The second electron miniband of a GaAs/AlGaAs superlattice with three layers in 12 nm

At zero in-plane momentum, an electron's envelope u(z) has H = −(d/dz) p (d/dz) + V, with p = (38.1/m) meV nm² for a relative mass m. These model layers repeat without end:

layer | material | d (nm) | V (meV) | m
1 | Al0.4Ga0.6As | 1.5 | 330 | 0.1
2 | GaAs | 7 | 0 | 0.067
3 | Al0.1Ga0.9As | 3.5 | 85 | 0.075

Enclose miniband 2 for all Bloch vectors, in meV.

All bounds are rounded outwards (lower ones down, upper ones up). Widths, gaps and percentages come from the printed bounds.

A free (Neumann) cut lets u jump, so it can only lower the levels. A hard (Dirichlet) one forces u = 0, and can only raise them. Neither leaves any dependence on the Bloch vector. Cutting all three interfaces leaves boxes with levels V + p(jπ/d)², from j = 0 if free and j = 1 if hard. Here p ≈ 381.00, 568.66, 508.00 and pπ²/d² ≈ 1671.3, 114.54, 409.29. Rounded outwards, the free levels start 0, 85, 114 and the hard ones 115, 459, 495.

Each level is certified by a count. A layer's solution with end values u and w gives ⟨H − E⟩ = a(u² + w²) − 2buw, where q = √(|E − V|/p), a = pq cot qd and b = pq/sin qd (hyperbolic if E < V). Adding these forms gives an exact Schur complement, a cyclic matrix in which neighbouring interfaces couple by −b (the last by +b if u is antiperiodic). So the levels below E number Σ ⌊qd/π⌋, over layers with E > V, plus that matrix's negative pivots (Wittrick–Williams).

By Floquet theory the bottom of miniband 2 is the second antiperiodic level. At E = 133.1, with p and q unrounded in the later columns:

layer | E − V | q | qd | a | b
1 | −196.9 | 0.7189 | 1.078 | 345.575 | 210.721
2 | 133.1 | 0.4838 | 3.387 | 1100.396 | −1134.266
3 | 48.1 | 0.3077 | 1.077 | 84.145 | 177.525

From the interface before layer 1, the diagonal is 429.720, 1445.971, 1184.541 and the corner entry 177.525. These rounded entries have pivots 430, 1343, 0.24, of the same signs as the exact ones, so the count is 1 + 0 = 1 and the bottom is above 133.1.

The top of miniband 2 is the second periodic level. At E = 179.3:

layer | E − V | q | qd | a | b
1 | −150.7 | 0.6289 | 0.943 | 325.23 | 219.90
2 | 179.3 | 0.5615 | 3.931 | 316.99 | −449.94
3 | 94.3 | 0.4308 | 1.508 | 13.77 | 219.30

From the interface before layer 1, the diagonal is 339.00, 642.22, 330.76 and the corner entry −219.30. These rounded entries have pivots 339, 500, −0.61, of the same signs as the exact ones, so the count is 1 + 1 = 2 and the top is below 179.3.

Bisecting on the same count gives the levels for each choice of cut:

cut at | bottom ≥ | top ≤ | excess over the last row's width | time
every interface | 85 | 459 | 711% | –
middle of layer 1 only | 132.9 | 180.8 | 3.9% | 50 ms on average
middle of layer 2 only | 53 | 210 | 241% | –
middle of layer 3 only | 132.3 | 209.7 | 68% | –
no cut | 133.12 | 179.21 | – | 39 ms

With no cut, the bottom is also at most 133.13 and the top at least 179.20, so the width lies in [46.07, 46.09]. Miniband 1 ends in [47.17, 47.18], so the gap below lies in [85.94, 85.96]. Miniband 3 starts in [248.64, 248.65], so the gap above lies in [69.43, 69.45].